Rydberg blockade on a 39-site patch of the kagome lattice, at detuning Δ = 1

39 atoms sit on a triangular grid of spacing 1 (dots are empty):
   .   .   .   1   .   .
 .   .   2   3   4   5   .
   .   .   6   .   7   .
 .   8   9  10  11  12  13
   .  14   .  15   .  16
17  18  19  20  21  22  23
  24   .  25   .  26   .
27  28  29  30  31  32   .
   .  33   .  34   .   .
 .  35  36  37  38   .   .
   .   .  39   .   .   .
A radius of 1.9 blockades 120 pairs. No such pair may be doubly excited. In units of half the Rabi frequency, H = −Σ σˣᵢ − Δk on the allowed configurations, where k counts excited atoms and Δ = 1. Bound the lowest energy E₀.

Bounds, including those on Hψ/ψ, ⟨k⟩ and the cliques' levels, are rounded outwards (lower ones down, upper ones up) unless marked ≈. Widths come from the printed bounds.

Keeping the blockade only inside the cliques {1,4,5}, {2,3}, {6,9,10}, {7,12,13}, {8}, {11,15,21}, {14,17,18}, {16,22,23}, {19,20,25}, {24,27,28}, {26,31,32}, {29,30,34}, {33,35,36}, {37,38,39} enlarges the space, which can only lower the energy. Each clique is then a superatom whose drive grows as √size, with lowest level −(1 + √(1 + 4×3))/2 > −2.303, −(1 + √(1 + 4×2))/2 = −2 and −(1 + √(1 + 4×1))/2 > −1.619, so E₀ ≥ −12×2.303 − 2 − 1.619 = −31.255.

Off-diagonal elements are ≤ 0, so E₀ ≥ min Hψ/ψ for any ψ > 0 (Barta). The N(k) configurations with k excitations leave at most F(k) atoms free to be excited. Take ψ = 0.8ᵏ. Then Hψ/ψ (last column) is lowest for an excited set that leaves the most free:
k | N | F | −k/0.8 − k − 0.8F ≥
0 | 1 | 39 | −31.2
1 | 39 | 34 | −29.45
2 | 621 | 31 | −29.3
3 | 5277 | 28 | −29.15
4 | 26,316 | 24 | −28.2
5 | 80,073 | 21 | −28.05
6 | 150,617 | 18 | −27.9
7 | 175,075 | 15 | −27.75
8 | 124,785 | 13 | −28.4
9 | 53,851 | 10 | −28.25
10 | 13,919 | 8 | −28.9
11 | 2226 | 5 | −28.75
12 | 265 | 3 | −29.4
13 | 23 | 1 | −30.05
14 | 1 | 0 | −31.5
So this ψ gives E₀ ≥ −31.50. From above, ψ = 0.75ᵏ weights the rows by N×0.5625ᵏ ≈ 1, 21.9, 196, 939, 2635, 4509, 4771, 3119, 1251, 304, 44.1, 3.97, 0.266, 0.0130, 0.000317. The unrounded weights give ⟨k⟩ ≥ 5.619, so E₀ ≤ −(1 + 2/0.75)⟨k⟩ ≤ −20.60.

Now let ψ be any function of k. Barta gives E₀ ≥ −28.33 if every ratio r(k) = ψ(k+1)/ψ(k) has F(k)r(k) ≤ 28.33 − k − k/r(k−1). Rounding each down:
  r(0) = 28.33/39 → 0.726
  r(1) = (28.33 − 1 − 1/0.726)/34 → 0.763
  r(2) = (28.33 − 2 − 2/0.763)/31 → 0.764
  r(3) = (28.33 − 3 − 3/0.764)/28 → 0.764
  r(4) = (28.33 − 4 − 4/0.764)/24 → 0.795
  r(5) = (28.33 − 5 − 5/0.795)/21 → 0.811
  r(6) = (28.33 − 6 − 6/0.811)/18 → 0.829
  r(7) = (28.33 − 7 − 7/0.829)/15 → 0.859
  r(8) = (28.33 − 8 − 8/0.859)/13 → 0.847
  r(9) = (28.33 − 9 − 9/0.847)/10 → 0.87
  r(10) = (28.33 − 10 − 10/0.87)/8 → 0.854
  r(11) = (28.33 − 11 − 11/0.854)/5 → 0.889
  r(12) = (28.33 − 12 − 12/0.889)/3 → 0.943
  r(13) = (28.33 − 13 − 13/0.943)/1 → 1.544
and finally 28.33 − 14 − 14/1.544 ≈ 5.3 ≥ 0. This is a tridiagonal eigenproblem with squared off-diagonals (k+1)F(k) = 39, 68, 93, 112, 120, 126, 126, 120, 117, 100, 88, 60, 39, 14. Rayleigh's upper bound replaces F(k) by its mean (k+1)N(k+1)/N(k), giving 39, 63.7, 76.5, 79.8, 76.1, 67.7, 57.0, 45.6, 35.0, 25.8, 19.4, 17.1, 14.7, 8.52.

Barta's and Rayleigh's bounds, each optimized separately, with parameters counted after symmetry and widths relative to the 9.0131 that driving provably gains below −14:
  ψ(k), from the two tridiagonal eigenvalues (14 parameters): [−28.3221, −20.7387], 84%
  a factor per excited atom (20 parameters, 9 s): [−30.0686, −22.9742], 79%
  × a function of k (33 parameters, 10 s): [−27.1645, −22.9794], 46%
  eigenvector (all 633,089 configurations, 4 s): [−23.0132, −23.0131]

With 33 parameters, the ψ found by minimizing ⟨H⟩ has min Hψ/ψ ≈ −55.88, while Barta's best ψ has ⟨H⟩ ≈ −21.15.

Eigenvectors also give E₀ ≥ −20.8079 at Δ = 0.75 and −25.4796 at 1.25. By concavity in Δ, the ground state's ⟨k⟩ lies between 4(23.0131 − 20.8079) = 8.8208 and 4(25.4796 − 23.0131) = 9.866.